From DQ towards DQG, one inequality at a time: the 4-pyridyl radical (C₅H₄N), (7e, 7o)

The model geometry is planar C2v, with these bond lengths in Å: C1–C2, C1–C5 1.37; C2–C3, C4–C5 1.40; C3–N, C4–N 1.31; C2–H1, C5–H4 1.08; C3–H2, C4–H3 1.08. Angles: C5–C1–C2 122°, C3–C2–C1 117°, H1–C2–C1 123°, H2–C3–C2 121°. H is the Coulomb Hamiltonian of 7 electrons in the 7 natural orbitals of a ²A₁ CASSCF/cc-pVDZ solution, with 17 inner orbitals (10 a₁, 7 b₂) kept full. This finite model is defined by its integrals in double precision, and its lower bounds say nothing about the continuum.

Orbitals (C2v labels; main atomic weights):
1 (b₁): π(C–C, C–N); C3/C4 2p 34%, C2/C5 2p 30%, N 2p 21%
2 (a₂): π(C2–C3, C4–C5); C2/C5 2p 50%, C3/C4 2p 49%
3 (b₁): π(C–C, C–N); N 2p 34%, C1 2p 32%, C2/C5 2p 21%
4 (a₁): on C1; C1 2p 75%, C1 2s 17%
5 (b₁): π*(C–C, C–N); C1 2p 35%, N 2p 28%, C3/C4 2p 20%
6 (a₂): π*(C2–C3, C4–C5); C3/C4 2p 50%, C2/C5 2p 49%
7 (b₁): π*(C–C, C–N); C2/C3/C4/C5 2p 67%, C1 2p 17%

The determinant Φ with occupations |2221000⟩ and unpaired spins up lies at −246.0586 hartree. E is H's lowest doublet eigenvalue, in millihartree (mEh) from there, and −E will be called the correlation energy. Starting from the DQ lower bound, how much does each short violated inequality of type G buy?

Energy bounds are rounded outwards (lower ones down, upper ones up). The gaps and percentages that follow come from the printed numbers.

⟨H⟩ is linear in the one- and two-electron density matrices (the moments), so its minimum under conditions that every state obeys is a lower bound, here certified in interval arithmetic. The minimizing moments are called the optimum. With annihilators a, occupations n = a†a and their total N, ⟨B†B⟩ ≥ 0 for any linear combination B of monomials aa (D), a†a† (Q) or a†a (G). With S_z = S = 1/2, the sum rules are ⟨X(N↑ − 4)⟩ = ⟨X(N↓ − 3)⟩ = ⟨XS₊⟩ = 0 for X = 1 or a†a.

Full CI (188 ²A₁ functions) gives a state Ψ with the leading weights |2221000⟩ 0.879, |2111110⟩ 0.030, |2021020⟩ 0.022, |2201200⟩ 0.020, |1211101⟩ 0.013, |1121011⟩ 0.012 and occupations 1.959, 1.902, 1.898, 1.000, 0.105, 0.099, 0.038. Ψ proves E ≤ −79.01 and is numerically exact, so a lower bound's gap to that is its own slack. DQ gives E ≥ −594.8, a gap of 653% of the correlation energy, and DQG gives E ≥ −92.38 (17%, in 0.2 s). Each step below finds a few monomials that expose a violation in the last optimum, imposes the condition on all their combinations (a small block of its matrix), and minimizes again. Progress is given as a share of the way from DQ to DQG. Moments are uncertified, and those of the DQ optimum include the occupations 1.054, 1.016, 1.023, 1.000, 0.982, 0.986, 0.939.

Step 1. The optimum violates G on orbitals 1, 3 [π(C–C, C–N)] and 4 [on C1]. Take B₁ = a†₁↓a₄↑ and B₂ = a†₃↓a₄↑.
rounded mean of | Ψ | DQ
B₁†B₁ = (1−n₁↓)n₄↑ = n₄↑ − n₁↓n₄↑ | 0.020 | 0.036
B₂†B₂ = (1−n₃↓)n₄↑ = n₄↑ − n₃↓n₄↑ | 0.050 | −0.094
B₁†B₂ = −n₄↑a†₃↓a₁↓ | 0.000 | −0.566
The last column's −0.094 for B₂ is already impossible, and the cross term makes it worse. For B = B₁ + B₂, ⟨B†B⟩ = 0.036 − 0.094 − 2×0.566 = −1.190, against 0.070 in Ψ. Then E ≥ −593.8, up by 1.0, and 0.2% of the way.

Step 2. The optimum violates G on orbitals 1, 3 [π(C–C, C–N)] and 4 [on C1]. Take B₁ = a†₄↓a₁↑ and B₂ = a†₄↓a₃↑.
rounded mean of | Ψ | after step 1
B₁†B₁ = n₁↑(1−n₄↓) = n₁↑ − n₁↑n₄↓ | 0.973 | 0.106
B₂†B₂ = n₃↑(1−n₄↓) = n₃↑ − n₃↑n₄↓ | 0.946 | −0.057
B₁†B₂ = (1 − n₄↓)a†₁↑a₃↑ | −0.002 | −0.541
The last column's −0.057 for B₂ is already impossible, and the cross term makes it worse. For B = B₁ + B₂, ⟨B†B⟩ = 0.106 − 0.057 − 2×0.541 = −1.033, against 1.915 in Ψ. Then E ≥ −593.1, up by 0.7, and 0.3% of the way.

Step 3. The optimum violates G on orbitals 1 [π(C–C, C–N)], 2 [π(C2–C3, C4–C5)], 6 [π*(C2–C3, C4–C5)] and 7 [π*(C–C, C–N)]. Take B₁ = a†₂↑a₇↓ and B₂ = a†₁↑a₆↓.
rounded mean of | Ψ | after step 2
B₁†B₁ = (1−n₂↑)n₇↓ = n₇↓ − n₂↑n₇↓ | 0.004 | −0.046
B₂†B₂ = (1−n₁↑)n₆↓ = n₆↓ − n₁↑n₆↓ | 0.004 | −0.065
B₁†B₂ = a†₇↓a₂↑a†₁↑a₆↓ = −a†₁↑a†₇↓a₆↓a₂↑ | −0.003 | −0.421
The last column's −0.065 for B₂ is already impossible, and the cross term makes it worse. For B = B₁ + B₂, ⟨B†B⟩ = −0.046 − 0.065 − 2×0.421 = −0.953, against 0.002 in Ψ. Then E ≥ −592.5, up by 0.6, and 0.5% of the way.

Step 4. The optimum violates G on orbitals 3 [π(C–C, C–N)], 4 [on C1] and 5 [π*(C–C, C–N)]. Take B₁ = a†₃↑a₄↓ and B₂ = a†₅↑a₄↓.
rounded mean of | Ψ | after step 3
B₁†B₁ = (1−n₃↑)n₄↓ = n₄↓ − n₃↑n₄↓ | 0.000 | 0.015
B₂†B₂ = n₄↓(1−n₅↑) = n₄↓ − n₄↓n₅↑ | 0.001 | −0.075
B₁†B₂ = −n₄↓a†₅↑a₃↑ | 0.000 | −0.438
The last column's −0.075 for B₂ is already impossible, and the cross term makes it worse. For B = B₁ + B₂, ⟨B†B⟩ = 0.015 − 0.075 − 2×0.438 = −0.936, against 0.001 in Ψ. Then E ≥ −591.6, up by 0.9, and 0.6% of the way.

Step 5. The optimum violates G on orbitals 3 [π(C–C, C–N)], 4 [on C1] and 5 [π*(C–C, C–N)]. Take B₁ = a†₄↑a₃↓ and B₂ = a†₄↑a₅↓.
rounded mean of | Ψ | after step 4
B₁†B₁ = n₃↓(1−n₄↑) = n₃↓ − n₃↓n₄↑ | 0.002 | 0.042
B₂†B₂ = (1−n₄↑)n₅↓ = n₅↓ − n₄↑n₅↓ | 0.000 | −0.132
B₁†B₂ = (1 − n₄↑)a†₃↓a₅↓ | 0.000 | −0.430
The last column's −0.132 for B₂ is already impossible, and the cross term makes it worse. For B = B₁ + B₂, ⟨B†B⟩ = 0.042 − 0.132 − 2×0.430 = −0.950, against 0.002 in Ψ. Then E ≥ −590.8, up by 0.8, and 0.8% of the way.

Step 6. The optimum violates G on orbitals 1, 3 [π(C–C, C–N)] and 5, 7 [π*(C–C, C–N)]. Take B₁ = a†₅↑a₁↓ and B₂ = a†₇↑a₃↓.
rounded mean of | Ψ | after step 5
B₁†B₁ = n₁↓(1−n₅↑) = n₁↓ − n₁↓n₅↑ | 0.929 | 0.046
B₂†B₂ = n₃↓(1−n₇↑) = n₃↓ − n₃↓n₇↑ | 0.931 | −0.024
B₁†B₂ = a†₁↓a₅↑a†₇↑a₃↓ = −a†₁↓a†₇↑a₅↑a₃↓ | 0.005 | 0.382
The last column's −0.024 for B₂ is already impossible, and the cross term makes it worse. For B = B₁ − B₂, ⟨B†B⟩ = 0.046 − 0.024 − 2×0.382 = −0.742, against 1.850 in Ψ. Then E ≥ −590.6, up by 0.2, and 0.8% of the way.

Step 7. The optimum violates G on orbitals 2 [π(C2–C3, C4–C5)], 4 [on C1] and 6 [π*(C2–C3, C4–C5)]. Take B₁ = a†₄↑a₆↓ and B₂ = a†₄↑a₂↓.
rounded mean of | Ψ | after step 6
B₁†B₁ = (1−n₄↑)n₆↓ = n₆↓ − n₄↑n₆↓ | 0.000 | 0.070
B₂†B₂ = n₂↓(1−n₄↑) = n₂↓ − n₂↓n₄↑ | 0.006 | 0.061
B₁†B₂ = (1 − n₄↑)a†₆↓a₂↓ | 0.001 | −0.355
For B = B₁ + B₂, the last column gives ⟨B†B⟩ = 0.070 + 0.061 − 2×0.355 = −0.579, against 0.008 in Ψ. Then E ≥ −590.3, up by 0.3, and 0.9% of the way.

Step 8. The optimum violates G on orbitals 1, 3 [π(C–C, C–N)] and 4 [on C1]. Take B₁ = a†₁↓a₄↓ and B₂ = a†₃↓a₄↓.
rounded mean of | Ψ | after step 7
B₁†B₁ = (1−n₁↓)n₄↓ = n₄↓ − n₁↓n₄↓ | 0.001 | 0.100
B₂†B₂ = (1−n₃↓)n₄↓ = n₄↓ − n₃↓n₄↓ | 0.006 | 0.059
B₁†B₂ = −n₄↓a†₃↓a₁↓ | −0.002 | −0.338
In the last column the cross term's size exceeds the Cauchy–Schwarz limit √(0.100×0.059) = 0.077. For B = B₁ + B₂, ⟨B†B⟩ = 0.100 + 0.059 − 2×0.338 = −0.517, against 0.003 in Ψ. Then E ≥ −589.9, up by 0.4, and 1.0% of the way.

Step 9. The optimum violates G on orbitals 4 [on C1] and 5, 7 [π*(C–C, C–N)]. Take B₁ = a†₄↑a₅↓ and B₂ = a†₄↑a₇↓.
rounded mean of | Ψ | after step 8
B₁†B₁ = (1−n₄↑)n₅↓ = n₅↓ − n₄↑n₅↓ | 0.000 | 0.080
B₂†B₂ = (1−n₄↑)n₇↓ = n₇↓ − n₄↑n₇↓ | 0.000 | 0.079
B₁†B₂ = (1 − n₄↑)a†₅↓a₇↓ | 0.000 | −0.289
In the last column the cross term's size exceeds the Cauchy–Schwarz limit √(0.080×0.079) = 0.079. For B = B₁ + B₂, ⟨B†B⟩ = 0.080 + 0.079 − 2×0.289 = −0.419, against 0.000 in Ψ. Then E ≥ −582.3, up by 7.6, and 2.5% of the way.

Step 10. The optimum violates G on orbitals 2 [π(C2–C3, C4–C5)] and 6 [π*(C2–C3, C4–C5)]. Take B₁ = a†₆↓a₂↓ and B₂ = a†₂↑a₆↑.
rounded mean of | Ψ | after step 9
B₁†B₁ = n₂↓(1−n₆↓) = n₂↓ − n₂↓n₆↓ | 0.935 | −0.008
B₂†B₂ = (1−n₂↑)n₆↑ = n₆↑ − n₂↑n₆↑ | 0.034 | −0.092
B₁†B₂ = a†₂↓a₆↓a†₂↑a₆↑ = a†₂↑a†₂↓a₆↓a₆↑ | −0.150 | −0.402
The last column's −0.092 for B₂ is already impossible, and the cross term makes it worse. For B = B₁ + B₂, ⟨B†B⟩ = −0.008 − 0.092 − 2×0.402 = −0.904, against 0.669 in Ψ. Then E ≥ −581.7, up by 0.6, and 2.6% of the way.

Some later steps, taken in the same way:
step | type | the block's lowest eigenvalue | E ≥ | of the way | gap over −E
15 | G | −0.21 | −580.0 | 2.9% | 634%
20 | G | −0.15 | −566.2 | 5.7% | 617%
30 | G | −0.23 | −555.8 | 7.8% | 603%
40 | G | −0.20 | −536.1 | 12% | 579%

At step 10, withdrawing the block of step 1, 2, 3, 4, 5, 6, 7, 8, 9 or 10 would cost 8.8, 0.1, 0.7, 1.1, 1.1, under 0.1, 8.5, 0.4, 8.2 or 0.6 mEh. After step 40, the whole matrix still has an eigenvalue of −1.6 in G.